Exactly solvable pieces for the SU(5) Heisenberg model on the dice lattice

SU(5) spins, each with five colours, sit on the infinite dice lattice (the dual of the tiling 3.6.3.6). Its 2D cell has three sites (A, B1, B2), and B1(1,0) is B1 shifted by (1,0) cells. Each cell's six bonds are equivalent, with J = 1: A–B1, A–B1(1,0), A–B1(0,1), A–B2, A–B2(−1,0), A–B2(0,−1).
H = Σ J Pᵢⱼ counts each bond once, and Pᵢⱼ swaps two sites' colours. Bound the ground-state energy per site, e.

Decimal bounds are rounded outwards (lower ones down, upper ones up). Gaps and percentages come from the printed numbers.

Let p be the mean of ⟨P⟩ over the bonds. There are 2 bonds per site, so e = 2p. An operator inequality on a small piece, averaged over its symmetry copies, constrains p in any state. Minimizing e under such constraints gives a lower bound. A piece's sites are numbered as listed. The sum C of all swaps within a set equals Σ (column − row) over the boxes of its Young diagram, which has at most five rows, and subsets' diagrams combine by the Littlewood–Richardson rule. Diagrams are given by row lengths, in the order of the C terms.

Single bonds allow −1 ≤ p ≤ 1, so e ≥ −2, with the optimum p = −1.

Stars.
(a) On the six-arm star {A, B1, B2, B1(1,0), B1(0,1), B2(−1,0), B2(0,−1)}, P₁₂+P₁₃+P₁₄+P₁₅+P₁₆+P₁₇ = C(1…7) − C(2…7) has minimum −4, at [2,2,1³] [2,2,1,1] (C = −9, −5) and [3,1⁴] [3,1³] (C = −7, −3), and next −3, for example at [2³,1] [2³] (C = −6, −3). Its six bonds give 6p ≥ −4, which the last optimum's −6 violates.
By (a), e = (1/3)(6p) ≥ −4/3, now at p = −2/3.

Complete multipartite pieces gain nothing, as p = −2/3 still satisfies the one inequality kept for these pieces: 4p ≥ −4, from equal weights on the square {A, A(1,0), B2, B1(1,0)} (opposite corners first).

Trial states give upper bounds.
A group of n sites, antisymmetrized in n colours, has P = −1 inside. Between groups of n and m sites with s colours in common, ⟨P⟩ = s/(nm).
Colour {A, B2, B1(1,0), B1(0,1)} with 1,2,3,4, {B1, A(0,−1), B2(0,−1), B2(0,−2)} with 1,2,4,5 and {A(0,1), B2(0,1), A(0,2), B1(0,2)} with 1,2,3,5, and repeat by (2,−2) and (1,1). Then p = (10 × (−1) + 14 × 3/16)/24 = −59/192, so e ≤ −59/96 < −0.6145.
Colour {A, B1, B1(0,1), B2(0,−1)} with 1,2,3,4 and {B2, A(0,1), B2(0,1), A(0,2), B1(0,2)} with 1,2,3,4,5, and repeat by (1,1) and (1,−2). Then p = (8 × (−1) + 10 × 1/5)/18 = −1/3, so e ≤ −2/3 < −0.6666.
Random colours have e = 2/5, and the second state gains 16/15 on that.

Each row keeps the pieces above it, except in the last column. Gaps run from the exact fractions above to the −2/3 of the second state, relative to that gain.
pieces added | inequalities kept for these pieces (the strongest for each left side) | e ≥ | gap | e ≥ from these and single bonds
single bonds | 2 | −2.0000 | 125% | −2.0000
stars | 1 | −1.3334 | 63% | −1.3334
complete multipartite pieces | 1 | −1.3334 | 63% | −2.0000

So −1.3334 ≤ e ≤ −0.6666.

With unweighted pieces alone, the bound depends on the number of colours as follows:
colours | inequalities that decide | e ≥
2 | 6p ≥ −1 (six-arm star) | −1/3
3 | 6p ≥ −2 (six-arm star) | −2/3
4 | 6p ≥ −3 (six-arm star) | −1
5 | 6p ≥ −4 (six-arm star) | −4/3
6 | 6p ≥ −5 (six-arm star) | −5/3
8 | p ≥ −1 (bond) | −2